CH⁵⁺ at a bond length of 0.5: a two-sided bound from Temple's inequality, with a James–Coolidge function

Electrons 1 and 2 move around two fixed nuclei on the z axis: A, of charge 6, at z = −0.25, and B, of charge 1, at z = 0.25. Electron 1's distances from them are a₁ and b₁, electron 2's are a₂ and b₂, u is the distance between the electrons, and ∇ acts on the coordinates of both. E is the ground-state energy. In atomic units, without the constant Coulomb energy between A and B,
  H = −∇²/2 + V, with V = −6/a₁ − 6/a₂ − 1/b₁ − 1/b₂ + 1/u.
The task is to bound E from both sides, without a basis set. Proved bounds are rounded outwards at each step, starting from unrounded values, and the window comes from the printed bounds.

Use the prolate spheroidal coordinates λ₁ = (a₁ + b₁)/0.5 and μ₁ = (a₁ − b₁)/0.5, let p₁ = λ₁² − μ₁², and likewise for electron 2, so that V = 1/u − 28λ₁/p₁ − 28λ₂/p₂ + 20μ₁/p₁ + 20μ₂/p₂. The ground state is unique and positive, so it is a function of λ₁, μ₁, λ₂, μ₂ and u that is symmetric in 1 and 2. With Δ = ∇²,
  |∇λ₁|² = 16(λ₁² − 1)/p₁, |∇μ₁|² = 16(1 − μ₁²)/p₁, |∇u|² = 2, Δλ₁ = 32λ₁/p₁, Δμ₁ = −32μ₁/p₁, Δu = 4/u,
  ∇λ₁·∇u = (λ₁(p₁ − λ₂² − μ₂² + 16u²) + 2λ₂μ₁μ₂)/(2up₁),
  ∇μ₁·∇u = −(μ₁(−p₁ − λ₂² − μ₂² + 16u²) + 2λ₁λ₂μ₂)/(2up₁),
and likewise with 1 and 2 exchanged. The other products of gradients are 0.

Let E₁ be the next level among states of this form. On these states (H − E)(H − E₁) ≥ 0, as no level lies between. For a trial state with mean ⟨H⟩ < E₁ and variance σ² = ⟨H²⟩ − ⟨H⟩², that gives
  ⟨H⟩ − σ²/(E₁ − ⟨H⟩) ≤ E ≤ ⟨H⟩ (Temple's inequality).
E₁ may be replaced by a proved lower bound that is still above ⟨H⟩, but not by a variational estimate, which is too high. So first bound E₁ from below.

Leaving out the repulsion can only lower each level, and leaves sums of two orbital energies. The two orbitals have opposite angular momenta about the axis, and a larger angular momentum costs more. The lowest such state of this form is 1σ², and every other is at least as high as 1σ2σ or 1π².

To bound the orbital energies from below, let T = (k² − ∇²)/2 for one electron, and let −U be its attraction to the nuclei. By the Birman–Schwinger principle, it has as many levels below −k²/2 as kT⁻¹U has eigenvalues above k. For one nucleus of charge Z, that operator's eigenvalues are Z/n, and its eigenfunctions are the Sturmians of shell n, which are hydrogen-like orbitals that all have the exponent k. Keep the shells n ≤ N on each nucleus, and raise its other eigenvalues to Z/(N + 1). The result is the constant 7/(N + 1) plus an operator of finite rank, whose eigenvalues come from the Sturmians' overlaps, such as (1 + kR) exp(−kR) for two 1s Sturmians a distance R apart. Solving for k, separately for each parity in x and y, gives these lower bounds:
  orbital | N = 1 | N = 2 | N = 3
  1σ | −21.24 | −20.45 | −20.23
  2σ | −7.61 | −6.76 | −6.66
  1π | −6.13 | −5.84 | −5.79
Those for N = 3 were verified in interval arithmetic. They give −26.89 for 1σ2σ and −11.58 for 1π², which proves E₁ ≥ −26.89.

Now take ψ = P exp(−S), with P a polynomial and S = α(λ₁ + λ₂) + β(μ₁ + μ₂). Then
  Hψ = (WP + ∇S·∇P − ΔP/2) exp(−S), with W = V + ΔS/2 − |∇S|²/2.
If every term of P has a factor 1 + u/2 or u², the pole 1/u cancels. The variance is the mean square of Hψ/ψ − ⟨H⟩, the deviation of the local energy. The tables of regions show where that is large, but do not steer the search. Each round screens the unused terms in a fixed list of 46, with rough integrals and exponents. It shortlists the three that look best and, at random, up to three that look poorer, optimizes these more accurately, and keeps whichever gives the least σ². From round 4 on, it also keeps the runner-up, not counting near-ties, if that cuts σ² by a further 12% or so. For each state that is kept, P is optimized again after S is rounded. These rounds are only computed, and the last state is then treated rigorously.

Start with S = 1.54(λ₁ + λ₂) + 1.45(μ₁ + μ₂) and P = 1 + u/2.
Then ⟨H⟩ ≈ −36.37 and σ² ≈ 2.3. Temple's correction is about 2.3/9.5 ≈ 0.24.

Round 1. Of five regions, which may overlap, these have the largest shares of the variance:
  region | probability | share of σ² | mean deviation there
  u < 0.2 | 15% | 19% | −0.7
  an electron within 0.1 of a nucleus | 21% | 39% | −0.1
  μ₁μ₂ > 0.4 | 44% | 41% | 0.1
With the parameters that minimize σ² for each shortlisted term:
  term | its coefficient | ⟨H⟩ | σ²
  (1 + u/2)(λ₁μ₁² + λ₂μ₂²) | 0.040 | −36.38 | 1.92
  u²(μ₁ + μ₂) | 0.18 | −36.37 | 1.57
  u² | −0.24 | −36.36 | 1.67
One more, within 2% of the best, is left out of the table.
Keep u²(μ₁ + μ₂). Rounded, S = 1.53(λ₁ + λ₂) + 1.46(μ₁ + μ₂) and P = 1 + u/2 + 0.2u²(μ₁ + μ₂).
Then ⟨H⟩ ≈ −36.37 and σ² ≈ 1.6. Temple's correction is about 1.6/9.5 ≈ 0.17.

Round 2. Of five regions, which may overlap, these have the largest shares of the variance:
  region | probability | share of σ² | mean deviation there
  an electron within 0.1 of a nucleus | 22% | 53% | within ±0.05
  μ₁μ₂ > 0.4 | 45% | 36% | 0.3
  μ₁μ₂ < −0.4 | 2% | 19% | −2.6
With the parameters that minimize σ² for each shortlisted term:
  term | its coefficient | ⟨H⟩ | σ²
  u³(λ₁μ₂ + λ₂μ₁) | −0.036 | −36.377 | 1.52
  u³(μ₁²μ₂ + μ₁μ₂²) | −0.13 | −36.375 | 1.51
  (1 + u/2)(λ₁μ₂² + λ₂μ₁²) | 0.034 | −36.399 | 0.773
  (1 + u/2)(μ₁² + μ₂²) | 0.072 | −36.398 | 0.865
  (1 + u/2)(λ₁ + λ₂) | 0.077 | −36.374 | 1.55
  (1 + u/2)(λ₁²μ₂ + λ₂²μ₁) | −0.012 | −36.383 | 1.20
Keep (1 + u/2)(λ₁μ₂² + λ₂μ₁²). Rounded, S = 1.54(λ₁ + λ₂) + 1.38(μ₁ + μ₂) and P = (1 + u/2)(1 + 0.03(λ₁μ₂² + λ₂μ₁²)) + 0.2u²(μ₁ + μ₂).
Then ⟨H⟩ ≈ −36.398 and σ² ≈ 0.80. Temple's correction is about 0.80/9.5 ≈ 0.084.

Round 3. Of five regions, which may overlap, these have the largest shares of the variance:
  region | probability | share of σ² | mean deviation there
  u < 0.2 | 16% | 20% | −0.1
  an electron within 0.1 of a nucleus | 21% | 42% | −0.2
  μ₁μ₂ > 0.4 | 43% | 33% | within ±0.05
With the parameters that minimize σ² for each shortlisted term:
  term | its coefficient | ⟨H⟩ | σ²
  (1 + u/2)(λ₁³ + λ₂³) | 0.0035 | −36.403 | 0.652
  (1 + u/2)(μ₁² + μ₂²) | 0.032 | −36.400 | 0.707
  u³(μ₁³ + μ₂³) | 0.040 | −36.399 | 0.764
  u²(μ₁³ + μ₂³) | 0.097 | −36.400 | 0.700
  u³(μ₁ + μ₂) | −0.16 | −36.401 | 0.705
Keep (1 + u/2)(λ₁³ + λ₂³). Rounded, S = 1.56(λ₁ + λ₂) + 1.38(μ₁ + μ₂) and P = (1 + u/2)(1 + 0.034(λ₁μ₂² + λ₂μ₁²) + 0.004(λ₁³ + λ₂³)) + 0.24u²(μ₁ + μ₂).
Then ⟨H⟩ ≈ −36.402 and σ² ≈ 0.66. Temple's correction is about 0.66/9.5 ≈ 0.069.

Round 4. Of five regions, which may overlap, these have the largest shares of the variance:
  region | probability | share of σ² | mean deviation there
  u < 0.2 | 15% | 20% | −0.1
  an electron within 0.1 of a nucleus | 21% | 39% | within ±0.05
  μ₁μ₂ > 0.4 | 43% | 28% | 0.1
With the parameters that minimize σ² for each shortlisted term:
  term | its coefficient | ⟨H⟩ | σ²
  u² | −0.13 | −36.403 | 0.592
  u²(λ₁ + λ₂) | −0.023 | −36.403 | 0.617
  u²(λ₁μ₂² + λ₂μ₁²) | −0.020 | −36.404 | 0.638
  u³(μ₁³ + μ₂³) | 0.046 | −36.403 | 0.641
  λ₁λ₂u² | −0.0093 | −36.403 | 0.641
One more, within 2% of the best, is left out of the table.
Keep u². Rounded, S = 1.55(λ₁ + λ₂) + 1.37(μ₁ + μ₂) and P = (1 + u/2)(1 + 0.036(λ₁μ₂² + λ₂μ₁²) + 0.004(λ₁³ + λ₂³)) + 0.2u²(μ₁ + μ₂) − 0.1u².
Then ⟨H⟩ ≈ −36.404 and σ² ≈ 0.61. Temple's correction is about 0.61/9.5 ≈ 0.064.

Round 5. Of five regions, which may overlap, these have the largest shares of the variance:
  region | probability | share of σ² | mean deviation there
  u < 0.2 | 15% | 23% | −0.1
  an electron within 0.1 of a nucleus | 21% | 46% | −0.2
  μ₁μ₂ > 0.4 | 44% | 35% | 0.1
With the parameters that minimize σ² for each shortlisted term:
  term | its coefficient | ⟨H⟩ | σ²
  u²(μ₁³ + μ₂³) | 0.11 | −36.404 | 0.511
  u³(μ₁³ + μ₂³) | 0.057 | −36.404 | 0.573
  (1 + u/2)(μ₁² + μ₂²) | 0.056 | −36.406 | 0.449
  u³(μ₁ + μ₂) | −0.13 | −36.404 | 0.553
  (1 + u/2)(λ₁λ₂μ₁ + λ₁λ₂μ₂) | no gain (meaning under about 1%)
The table's best two together give σ² ≈ 0.387.
Keep (1 + u/2)(μ₁² + μ₂²) and u²(μ₁³ + μ₂³). Rounded, S = 1.54(λ₁ + λ₂) + 1.33(μ₁ + μ₂) and P = (1 + u/2)(1 + 0.024(λ₁μ₂² + λ₂μ₁²) + 0.003(λ₁³ + λ₂³) + 0.055(μ₁² + μ₂²)) + 0.04u²(μ₁ + μ₂) − 0.25u² + 0.09u²(μ₁³ + μ₂³).
Then ⟨H⟩ ≈ −36.407 and σ² ≈ 0.39. Temple's correction is about 0.39/9.5 ≈ 0.041.

Round 6. With the parameters that minimize σ² for each shortlisted term:
  term | its coefficient | ⟨H⟩ | σ²
  u²(λ₁μ₂² + λ₂μ₁²) | no gain
  (1 + u/2)(λ₁μ₁² + λ₂μ₂²) | −0.025 | −36.408 | 0.347
  u³(μ₁ + μ₂) | −0.16 | −36.407 | 0.336
  u²(λ₁μ₁² + λ₂μ₂²) | no gain
  (1 + u/2)(λ₁²μ₂ + λ₂²μ₁) | −0.0094 | −36.408 | 0.344
One more, within 2% of the best, is left out of the table.
Keep u³(μ₁ + μ₂). Rounded, S = 1.54(λ₁ + λ₂) + 1.33(μ₁ + μ₂) and P = (1 + u/2)(1 + 0.026(λ₁μ₂² + λ₂μ₁²) + 0.003(λ₁³ + λ₂³) + 0.05(μ₁² + μ₂²)) + 0.1u²(μ₁ + μ₂) − 0.3u² + 0.1u²(μ₁³ + μ₂³) − 0.16u³(μ₁ + μ₂).
Then ⟨H⟩ ≈ −36.406 and σ² ≈ 0.35. Temple's correction is about 0.35/9.5 ≈ 0.037.

Round 7. Of five regions, which may overlap, these have the largest shares of the variance:
  region | probability | share of σ² | mean deviation there
  u < 0.2 | 16% | 25% | 0.1
  an electron within 0.1 of a nucleus | 21% | 38% | −0.1
  μ₁μ₂ > 0.4 | 44% | 39% | 0.1
With the parameters that minimize σ² for each shortlisted term:
  term | its coefficient | ⟨H⟩ | σ²
  u³(μ₁² + μ₂²) | no gain
  (1 + u/2)(λ₁μ₁² + λ₂μ₂²) | −0.025 | −36.408 | 0.293
  (1 + u/2)(λ₁μ₁ + λ₂μ₂) | 0.027 | −36.410 | 0.296
  (1 + u/2)(λ₁μ₂ + λ₂μ₁) | −0.040 | −36.409 | 0.275
  u²(μ₁² + μ₂²) | no gain
Keep (1 + u/2)(λ₁μ₂ + λ₂μ₁). Rounded, S = 1.55(λ₁ + λ₂) + 1.28(μ₁ + μ₂) and P = (1 + u/2)(1 + 0.009(λ₁μ₂² + λ₂μ₁²) + 0.003(λ₁³ + λ₂³) + 0.087(μ₁² + μ₂²) − 0.037(λ₁μ₂ + λ₂μ₁)) + 0.2u²(μ₁ + μ₂) − 0.2u² + 0.08u²(μ₁³ + μ₂³) − 0.18u³(μ₁ + μ₂).
Then ⟨H⟩ ≈ −36.409 and σ² ≈ 0.28. Temple's correction is about 0.28/9.5 ≈ 0.029.

Round 8. With the parameters that minimize σ² for each shortlisted term:
  term | its coefficient | ⟨H⟩ | σ²
  (1 + u/2)(λ₁λ₂μ₁ + λ₁λ₂μ₂) | 0.013 | −36.411 | 0.226
  u²(μ₁² + μ₂²) | 0.035 | −36.409 | 0.270
  λ₁λ₂(1 + u/2) | −0.0067 | −36.409 | 0.271
  (1 + u/2)(λ₁² + λ₂²) | 0.077 | −36.411 | 0.180
  (1 + u/2)(λ₁μ₁² + λ₂μ₂²) | −0.023 | −36.410 | 0.245
  u²(λ₁μ₁μ₂ + λ₂μ₁μ₂) | no gain
Keep (1 + u/2)(λ₁² + λ₂²). Rounded, S = 1.65(λ₁ + λ₂) + 1.26(μ₁ + μ₂) and P = (1 + u/2)(1 + 0.02(λ₁μ₂² + λ₂μ₁²) − 0.008(λ₁³ + λ₂³) + 0.1(μ₁² + μ₂²) − 0.059(λ₁μ₂ + λ₂μ₁) + 0.08(λ₁² + λ₂²)) + 0.3u²(μ₁ + μ₂) − 0.3u² + 0.1u²(μ₁³ + μ₂³) − 0.25u³(μ₁ + μ₂).
Then ⟨H⟩ ≈ −36.411 and σ² ≈ 0.19. Temple's correction is about 0.19/9.5 ≈ 0.020.

Round 9. Of five regions, which may overlap, these have the largest shares of the variance:
  region | probability | share of σ² | mean deviation there
  u < 0.2 | 15% | 32% | −0.1
  an electron within 0.1 of a nucleus | 21% | 38% | −0.1
  μ₁μ₂ > 0.4 | 43% | 44% | 0.07
With the parameters that minimize σ² for each shortlisted term:
  term | its coefficient | ⟨H⟩ | σ²
  u²(λ₁μ₁² + λ₂μ₂²) | 0.044 | −36.411 | 0.166
  (1 + u/2)(λ₁μ₁² + λ₂μ₂²) | −0.0097 | −36.411 | 0.177
  u²(λ₁²μ₂ + λ₂²μ₁) | no gain
  (1 + u/2)(λ₁μ₁μ₂ + λ₂μ₁μ₂) | −0.0098 | −36.412 | 0.170
  u²(λ₁μ₁μ₂ + λ₂μ₁μ₂) | −0.016 | −36.412 | 0.177
One more, within 2% of the best, is left out of the table.
Keep u²(λ₁μ₁² + λ₂μ₂²). Rounded, S = 1.65(λ₁ + λ₂) + 1.25(μ₁ + μ₂) and P = (1 + u/2)(1 + 0.014(λ₁μ₂² + λ₂μ₁²) − 0.009(λ₁³ + λ₂³) + 0.11(μ₁² + μ₂²) − 0.07(λ₁μ₂ + λ₂μ₁) + 0.08(λ₁² + λ₂²)) + 0.34u²(μ₁ + μ₂) − 0.33u² + 0.12u²(μ₁³ + μ₂³) − 0.25u³(μ₁ + μ₂) + 0.04u²(λ₁μ₁² + λ₂μ₂²).
Then ⟨H⟩ ≈ −36.411 and σ² ≈ 0.17. Temple's correction is about 0.17/9.5 ≈ 0.018.

Round 10. With the parameters that minimize σ² for each shortlisted term:
  term | its coefficient | ⟨H⟩ | σ²
  (1 + u/2)(λ₁ + λ₂) | 0.076 | −36.412 | 0.153
  u³(λ₁ + λ₂) | no gain
  (1 + u/2)(λ₁μ₁² + λ₂μ₂²) | −0.017 | −36.412 | 0.157
  u²(λ₁²μ₂ + λ₂²μ₁) | no gain
  μ₁μ₂u² | −0.054 | −36.412 | 0.164
One more, within 2% of the best, is left out of the table.
Keep (1 + u/2)(λ₁ + λ₂). Rounded, S = 1.67(λ₁ + λ₂) + 1.25(μ₁ + μ₂) and P = (1 + u/2)(1 + 0.02(λ₁μ₂² + λ₂μ₁²) − 0.004(λ₁³ + λ₂³) + 0.12(μ₁² + μ₂²) − 0.08(λ₁μ₂ + λ₂μ₁) + 0.06(λ₁² + λ₂²) + 0.081(λ₁ + λ₂)) + 0.4u²(μ₁ + μ₂) − 0.4u² + 0.14u²(μ₁³ + μ₂³) − 0.3u³(μ₁ + μ₂) + 0.05u²(λ₁μ₁² + λ₂μ₂²).
Then ⟨H⟩ ≈ −36.412 and σ² ≈ 0.16. Temple's correction is about 0.16/9.5 ≈ 0.017.
One more round still finds a gain, but only 10 rounds were planned, so stop here.

For the last state kept, Neumann's expansion of 1/u reduces the integrals to one dimension, where they were enclosed in interval arithmetic. One term of (Hψ)² has a factor 1/u², which that expansion can't treat. It is the square of a vector's component along the line between the electrons, and where they are close it was bounded by the whole vector's square, which adds a little to the variance. The result is ⟨H⟩ ≈ −36.41158 and σ² ≤ 0.162. Temple's correction is at most 0.162/9.52 ≤ 0.0171, which proves −36.4287 ≤ E ≤ −36.4115, a window of 0.017.